A ladder of bounds on the lowest ¹Σg⁺, ³Σu⁺ and ¹Σu⁺ levels of two electrons on four charges 1/2 (line with spacings R, 2R and R, R = 3 bohr)

Two electrons move in the continuum around fixed point charges: X(1), X(2), X(3) and X(4) lie on a line in that order, with spacings R, 2R and R, where R = 3. In atomic units Ĥ = h₁ + h₂ + 1/r₁₂, with h = −∇²/2 − (1/2)/r_X(1) − (1/2)/r_X(2) − (1/2)/r_X(3) − (1/2)/r_X(4). Energies omit the Coulomb energy among the centres, 2·(1/4)/3 + (1/4)/6 + 2·(1/4)/9 + (1/4)/12 ≈ 0.285. The point group is D∞h, of whose rotations about the z axis only multiples of 45° are used to sort the states. In each of the sectors ¹Σg⁺ (totally symmetric), ³Σu⁺ (transforming like z) and ¹Σu⁺, the levels are E₀ ≤ E₁ ≤ …, with each multiplet counted once. Enclose E₀.

Bounds are rounded outwards (lower ones and ρ down, upper ones up). Percentage gaps come from the printed numbers.

The simplest bound unites the centres. With the hydrogen-like g_A = −∇²/2 − 2/r_A, h = (1/4)g_X(1) + (1/4)g_X(2) + (1/4)g_X(3) + (1/4)g_X(4), so dropping the repulsion and filling each g's shells gives at least −4 for singlets (1s²) and −2.5 for triplets (1s 2s). The states of h below −0.109 are counted by the eigenvalues above 1 of its Birman–Schwinger kernel. Expanding that in 1540 Sturmians, with a bound on the rest, shows that eigenvalue number 24 is at most 0.966, so there are only 23: 5×σg + 4×σu + 3×πu + 2×πg + δg + δu. Gaussian orbitals |i⟩ approximate those, and σg + πu + σu + πg more allow for correlation. Bounds on their residuals prove h ≥ Σ eᵢ|i⟩⟨i| − 0.109(1 − P), where P projects on all 29. These are the main ones used below, with their radius about the centre of charge, their mean inverse distance from each kind of centre (which shows where they sit) and their e:

orbital | √⟨r²⟩ | ⟨1/r_X(1)⟩ | ⟨1/r_X(2)⟩ | e
1σg | 4.54 | 0.26 | 0.35 | −0.4418
1σu | 5.07 | 0.29 | 0.34 | −0.4219
2σg | 5.65 | 0.27 | 0.24 | −0.2965
2σu | 6.7 | 0.25 | 0.27 | −0.2367
3σg | 7.8 | 0.13 | 0.18 | −0.1973

¹Σg⁺ has 6·7/2 (σg⊗σg) + 5·6/2 (σu⊗σu) + 4·5/2 (πu⊗πu) + 3·4/2 (πg⊗πg) + 1·2/2 (δg⊗δg) + 1·2/2 (δu⊗δu) = 54 configurations. ³Σu⁺ has 6·5 (σg⊗σu) + 4·3 (πu⊗πg) + 1·1 (δg⊗δu) = 43 configurations. ¹Σu⁺ has 6·5 (σg⊗σu) + 4·3 (πu⊗πg) + 1·1 (δg⊗δu) = 43 configurations. Without repulsion a configuration has its bare energy, the sum of its e. A state with an electron outside P is only known to lie above −0.4418 − 0.109 = −0.5508, a ceiling on every bound from these orbitals. Bazley's projection restores part of the repulsion: by Cauchy–Schwarz, 1/r₁₂ is at least the operator that is (Q r₁₂ Q)⁻¹ on a set Q of configurations and 0 elsewhere, so that replacement lowers every level.

Alone in Q, a configuration is lifted by 1/⟨r₁₂⟩, which is less than its true ⟨1/r₁₂⟩, while the others stay at their bare energies. The lowest few are:

sector | configuration | bare | ⟨r₁₂⟩ | bare + 1/⟨r₁₂⟩ | ⟨1/r₁₂⟩
¹Σg⁺ | (1σg)² | −0.4418 − 0.4418 = −0.8836 | 5.694 | −0.71 | 0.257
¹Σg⁺ | (1σu)² | −0.4219 − 0.4219 = −0.8438 | 6.246 | −0.68 | 0.257
¹Σg⁺ | 1σg 2σg | −0.4418 − 0.2965 = −0.7383 | 6.111 | −0.57 | 0.261
¹Σg⁺ | 1σu 2σu | −0.4219 − 0.2367 = −0.6586 | 7.051 | −0.52 | 0.250
³Σu⁺ | 1σg 1σu | −0.4418 − 0.4219 = −0.8637 | 8.448 | −0.75 | 0.130
³Σu⁺ | 1σu 2σg | −0.4219 − 0.2965 = −0.7184 | 7.480 | −0.58 | 0.176
³Σu⁺ | 1σg 2σu | −0.4418 − 0.2367 = −0.6785 | 7.321 | −0.54 | 0.176
³Σu⁺ | 1σu 3σg | −0.4219 − 0.1973 = −0.6192 | 8.706 | −0.50 | 0.135
¹Σu⁺ | 1σg 1σu | −0.4418 − 0.4219 = −0.8637 | 3.551 | −0.58 | 0.375
¹Σu⁺ | 1σu 2σg | −0.4219 − 0.2965 = −0.7184 | 5.920 | −0.55 | 0.254
¹Σu⁺ | 1σg 2σu | −0.4418 − 0.2367 = −0.6785 | 6.982 | −0.54 | 0.240
¹Σu⁺ | 1σu 3σg | −0.4219 − 0.1973 = −0.6192 | 8.629 | −0.50 | 0.156

With Q made of all configurations of the lowest orbitals (29 s in all), each sector's first two levels are bounded as follows:

orbitals | size of Q in ¹Σg⁺ | E₀ ≥ | E₁ ≥ | size of Q in ³Σu⁺ | E₀ ≥ | E₁ ≥ | size of Q in ¹Σu⁺ | E₀ ≥ | E₁ ≥
1 | 1 | −0.8438 | −0.7383 | 0 | −0.8637 | −0.7184 | 0 | −0.8637 | −0.7184
2 | 2 | −0.7453 | −0.7383 | 1 | −0.7454 | −0.7184 | 1 | −0.7184 | −0.6785
3 | 4 | −0.7450 | −0.6586 | 2 | −0.7442 | −0.6785 | 2 | −0.6785 | −0.6192
5 | 5 | −0.7448 | −0.6586 | 2 | −0.7442 | −0.6785 | 2 | −0.6785 | −0.6192
8 | 8 | −0.7442 | −0.6391 | 5 | −0.7433 | −0.6192 | 5 | −0.6192 | −0.6090
12 | 15 | −0.7440 | −0.5980 | 10 | −0.7432 | −0.5801 | 10 | −0.6090 | −0.5633
23 | 36 | −0.7439 | −0.5976 | 27 | −0.7431 | −0.5793 | 27 | −0.6086 | −0.5536
26 | 46 | −0.7438 | −0.5971 | 33 | −0.7431 | −0.5790 | 33 | −0.6084 | −0.5530
29 | 54 | −0.7438 | −0.5966 | 43 | −0.7430 | −0.5787 | 43 | −0.6079 | −0.5521

For a normalized ψ of K symmetrized correlated Gaussians, λ = ⟨Ĥ⟩ is an upper bound and r = (Ĥ − λ)ψ is the residual. If λ < ρ ≤ E₁, then (Ĥ − E₀)(Ĥ − ρ) ≥ 0, which gives Temple's E₀ ≥ λ − ‖r‖²/(ρ − λ). Even with half its kinetic energy, h is certified to stay above −0.65. So with T the electrons' kinetic energy and any s > 0, Ĥ + c ≥ (T + s)/2 for c = 1.3 + s/2. Dividing the product by Ĥ + c discounts the residual's short wavelengths, and gives the weighted bound E₀ ≥ λ − μ(ρ + c)/(ρ − λ) for a certified μ ≥ 2⟨r|(T + s)⁻¹|r⟩. Both norms are rounded up far enough to cover the rounding of λ.

¹Σg⁺ has ρ = −0.597, s = 0.2 and c = 1.4:

K | λ | ‖r‖² | μ | Temple's bound | weighted bound | seconds
4 | −0.7376 | 0.0480 | 0.0118 | −1.079 | −0.8050 | 0.08
8 | −0.7415 | 0.0279 | 0.00388 | −0.935 | −0.7631 | 0.2
16 | −0.74299 | 0.0157 | 0.000847 | −0.851 | −0.74765 | 0.4
32 | −0.743306 | 0.00794 | 0.000130 | −0.7976 | −0.744020 | 1.0
64 | −0.7433476 | 0.00270 | 1.50×10⁻⁵ | −0.7618 | −0.7434300 | 2.9
128 | −0.74335237 | 0.00131 | 1.28×10⁻⁶ | −0.75231 | −0.74335940 | 11
256 | −0.743352749 | 0.000530 | 1.61×10⁻⁷ | −0.74698 | −0.743353633 | 42

In the last row ρ − λ = 0.146352749, so the weighted bound subtracts 1.61×10⁻⁷·0.803/0.146352749 ≤ 0.000000884.

³Σu⁺ has ρ = −0.579, s = 0.2 and c = 1.4:

K | λ | ‖r‖² | μ | Temple's bound | weighted bound | seconds
4 | −0.7371 | 0.0481 | 0.0114 | −1.042 | −0.7963 | 0.1
8 | −0.7410 | 0.0273 | 0.00339 | −0.910 | −0.7582 | 0.2
16 | −0.74230 | 0.0174 | 0.000782 | −0.849 | −0.74624 | 0.5
32 | −0.742573 | 0.00728 | 0.000106 | −0.7871 | −0.743106 | 1.1
64 | −0.7426066 | 0.00309 | 1.15×10⁻⁵ | −0.7615 | −0.7426644 | 3.5
128 | −0.74261026 | 0.000937 | 8.11×10⁻⁷ | −0.74834 | −0.74261433 | 13
256 | −0.742610507 | 0.000461 | 9.35×10⁻⁸ | −0.74543 | −0.742610977 | 43

In the last row ρ − λ = 0.163610507, so the weighted bound subtracts 9.35×10⁻⁸·0.821/0.163610507 ≤ 0.000000470.

¹Σu⁺ has ρ = −0.553, s = 0.2 and c = 1.4:

K | λ | ‖r‖² | μ | Temple's bound | weighted bound | seconds
4 | −0.589 | 0.0509 | 0.0291 | −2.01 | −1.274 | 0.07
8 | −0.5994 | 0.0377 | 0.0127 | −1.412 | −0.8313 | 0.2
16 | −0.6043 | 0.0258 | 0.00369 | −1.108 | −0.6653 | 0.4
32 | −0.6058 | 0.0136 | 0.000657 | −0.864 | −0.6164 | 1.1
64 | −0.60604 | 0.00612 | 9.75×10⁻⁵ | −0.722 | −0.60760 | 3.3
128 | −0.606077 | 0.00237 | 9.00×10⁻⁶ | −0.6508 | −0.606221 | 10
256 | −0.6060800 | 0.000907 | 9.27×10⁻⁷ | −0.6232 | −0.6060948 | 40

In the last row ρ − λ = 0.0530800, so the weighted bound subtracts 9.27×10⁻⁷·0.847/0.0530800 ≤ 0.0000148.

Here are the lower bounds together. In brackets is each one's gap to the best upper bound, relative to the ionization energy (the ion's ground energy, from a separate trial function, less this level's upper bound: −0.442 + 0.743 = 0.301 for ¹Σg⁺, −0.442 + 0.742 = 0.300 for ³Σu⁺, −0.442 + 0.606 = 0.164 for ¹Σu⁺).

method | ¹Σg⁺ | ³Σu⁺ | ¹Σu⁺
united centres | −4 (1082%) | −2.5 (586%) | −4 (2069%)
bare | −0.8836 (47%) | −0.8637 (40%) | −0.8637 (157%)
Bazley, one configuration | −0.8438 (33%) | −0.7454 (0.93%) | −0.7184 (68%)
Bazley, 29 orbitals | −0.7438 (0.15%) | −0.7430 (0.13%) | −0.6079 (1.1%)
Temple | −0.74698 (1.2%) | −0.74543 (0.94%) | −0.6232 (10%)
weighted | −0.743353633 (0.00029%) | −0.742610977 (0.00016%) | −0.6060948 (0.0090%)
E₀ ∈ | [−0.743353633, −0.743352749] | [−0.742610977, −0.742610507] | [−0.6060948, −0.6060800]

³Σu⁺ − ¹Σg⁺ is in [0.000741772, 0.000743126], and the first row whose bound on ³Σu⁺ proves that order is "Bazley, 29 orbitals". ¹Σu⁺ − ¹Σg⁺ is in [0.137257949, 0.137273633], and the first row whose bound on ¹Σu⁺ proves that order is "Bazley, one configuration". Adding at most 0.285 for the centres puts ¹Σg⁺ below −0.458, at least 0.208 below separated centres with one 1s electron on a charge 1/2 and one 1s electron on another charge 1/2 (−1/8 − 1/8 = −0.25), which is not the only way to break up. Adding at most 0.285 for the centres puts ³Σu⁺ below −0.457, at least 0.207 below separated centres with one 1s electron on a charge 1/2 and one 1s electron on another charge 1/2. The lowest triplet is ³Σu⁺, as the same methods give ³Σg⁺ ≥ −0.5985 and at least −0.5508 in every other sector. The last trial functions have these means, which are not bounds (Σ runs over the electrons, and equivalent centres are averaged):

state | kinetic energy | r₁₂ | 1/r₁₂ | Σ1/r_X(1) | Σ1/r_X(2)
¹Σg⁺ | 0.365 | 9.38 | 0.115 | 0.587 | 0.636
³Σu⁺ | 0.369 | 9.44 | 0.114 | 0.591 | 0.635
¹Σu⁺ | 0.329 | 8.25 | 0.146 | 0.511 | 0.571